Ground state of a quantum graph with one independent loop and six Dirichlet ends

The wires are AB, AD, DE, EF, GI, HJ, IK, IL, KM, KN, CO, EO, GO, HO of length 1; BC, CD, FG, FH, AO, BO of length 3. On each, the Hamiltonian is −d²/dx². At an end marked O, ψ = 0. At the vertices A to N, ψ is continuous and its outgoing slopes add up to zero. Bound the lowest level λ₁.

Bounds are rounded outwards (lower ones down, upper ones up), and the tabulated energies are rounded up. Gaps come from the printed bounds.

The total length is 32, and cutting GI, HJ, IK, IL, KM or KN would isolate a part from O, so rearrangement onto an interval with one free end gives λ₁ ≥ π²/4096 ≥ 0.00240.

The torsion function w solves −w″ = 1. Its vertex values, named after the vertices, obey Σ(own − neighbour's)/ℓ = Σℓ/2, summed over a vertex's wires, of lengths ℓ:

14A − 6B − 6D = 15
−6A + 10B − 2C = 21
−2B + 10C − 2D = 21
−6A − 2C + 14D − 6E = 15
−2D + 6E − 2F = 3
−6E + 10F − 2G − 2H = 21
−2F + 14G − 6I = 15
−2F + 14H − 6J = 15
−2G + 6I − 2K − 2L = 3
−2H + 2J = 1
−2I + 6K − 2M − 2N = 3
−2I + 2L = 1
−2K + 2M = 1
−2K + 2N = 1

So (A, B, C, D, E, F, G, H, I, J, K, L, M, N) = (750, 762, 510, 738, 552, 768, 717, 417, 1167, 467, 1417, 1217, 1467, 1467)/100.

wire | ℓ | w, with x from the first end | maximum | ∫w | ∫w²
AB | 1 | 15/2 + 31x/50 − x²/2 | 7.692 at x = 31/50 | 7.6433 | 58.42
AD | 1 | 15/2 + 19x/50 − x²/2 | 7.572 at x = 19/50 | 7.5233 | 56.60
BC | 3 | 381/50 + 33x/50 − x²/2 | 7.838 at x = 33/50 | 21.3300 | 153.58
CD | 3 | 51/10 + 113x/50 − x²/2 | 7.654 at x = 113/50 | 20.9700 | 148.22
DE | 1 | 369/50 − 34x/25 − x²/2 | 7.380 at D | 98/15 | 42.97
EF | 1 | 138/25 + 133x/50 − x²/2 | 192/25 at F | 6.6833 | 45.06
FG | 3 | 192/25 + 133x/100 − x²/2 | 8.564 at x = 133/100 | 981/40 | 200.89
FH | 3 | 192/25 + 33x/100 − x²/2 | 7.734 at x = 33/100 | 801/40 | 137.08
GI | 1 | 717/100 + 5x − x²/2 | 11.67 at I | 9.5033 | 92.00
HJ | 1 | 417/100 + x − x²/2 | 4.670 at J | 4.5033 | 20.30
IK | 1 | 1167/100 + 3x − x²/2 | 14.17 at K | 13.0033 | 169.61
IL | 1 | 1167/100 + x − x²/2 | 12.17 at L | 12.0033 | 144.10
KM | 1 | 1417/100 + x − x²/2 | 14.67 at M | 14.5033 | 210.37
KN | 1 | 1417/100 + x − x²/2 | 14.67 at N | 14.5033 | 210.37
AO | 3 | 15/2 − x − x²/2 | 15/2 at A | 27/2 | 75.15
BO | 3 | 381/50 − 26x/25 − x²/2 | 7.620 at B | 342/25 | 77.23
CO | 1 | 51/10 − 23x/5 − x²/2 | 51/10 at C | 79/30 | 9.10
EO | 1 | 138/25 − 251x/50 − x²/2 | 138/25 at E | 2.8433 | 10.63
GO | 1 | 717/100 − 667x/100 − x²/2 | 7.170 at G | 3.6683 | 17.74
HO | 1 | 417/100 − 367x/100 − x²/2 | 4.170 at H | 2.1683 | 6.15

For a positive function, the least value of −w″/w is a lower bound (Barta), so λ₁ ≥ 1/max w ≥ 0.06816. As a trial state, w gives λ₁ ≤ ∫w/∫w² ≈ 221.75/1885.6, at most 0.1177.

Grounding one more vertex (ψ = 0 there) gives a lowest level of at most λ₂. The new torsion function peaks at 14.37 for A, 14.48 for B, 14.55 for C, 99/7 for D, 55/4 for E, 51/4 for F, 7.631 for G, 14.37 for H, 7.687 for I, 14.52 for J, 7.720 for K, 7.737 for L, 7.748 for M and 7.748 for N. With G grounded it has A = 2663/371, B = 16465/2226, C = 787/159, D = 2542/371, E = 31117/6678, F = 6263/1113, H = 4070/1113, I = 9/2, J = 9253/2226, K = 7, L = 5, M = 15/2, N = 15/2 and peaks on BC, so Barta gives λ₂ ≥ 0.131.

The energy of w is 221.75/1885.6 ≈ 0.1176, and its variance is 32/1885.6 − 0.1176² ≈ 0.00314. Temple's bound is 0.1176 − 0.00314/(0.131 − 0.1176), which leaves nothing. Each further step solves −v″ = w and replaces w by v. The table gives its energy and variance, and Temple's bound both with λ₂ ≥ 0.131 and with λ₂ ≥ 0.165, which an exact count of levels proves.

step | upper | variance | lower, with 0.131 | with 0.165 | smaller gap/upper | time so far
1 | 0.1177 | 0.00314 | no bound | 0.0513 | 56% | <1 ms
2 | 0.10192 | 0.000634 | 0.0801 | 0.0918 | 9.9% | 4 ms
3 | 0.09555 | 0.000230 | 0.08906 | 0.09223 | 3.5% | 7 ms
4 | 0.09333 | 7.54×10⁻⁵ | 0.09132 | 0.09227 | 1.1% | 10 ms

With the bound on λ₂ at 1.77 times the last energy, this converges slowly. On a wire of length ℓ, a solution of energy k² is fixed by its end values, which allows an exact count. The number of levels below k² is Σ⌊kℓ/π⌋ plus the number of negative Gaussian pivots of the vertex matrix with diagonal Σ cot kℓ and off-diagonals −1/sin kℓ.

Here every kℓ is below π, so only the pivots count.

k | pivots, A to N | count
0.3037 | 7.16, 3.18, 4.24, 3.99, 6.77, 3.09, 6.64, 6.60, 7.88, 1.49, 8.15, 1.52, 1.60, 0.00065 | 0
0.3038 | 7.15, 3.18, 4.24, 3.98, 6.76, 3.09, 6.64, 6.60, 7.88, 1.49, 8.15, 1.52, 1.59, −0.00015 | 1

The count alone gives 0.092233 ≤ λ₁ ≤ 0.092295. The iteration's best lower bound is sharper, so in all 0.09227 ≤ λ₁ ≤ 0.092295.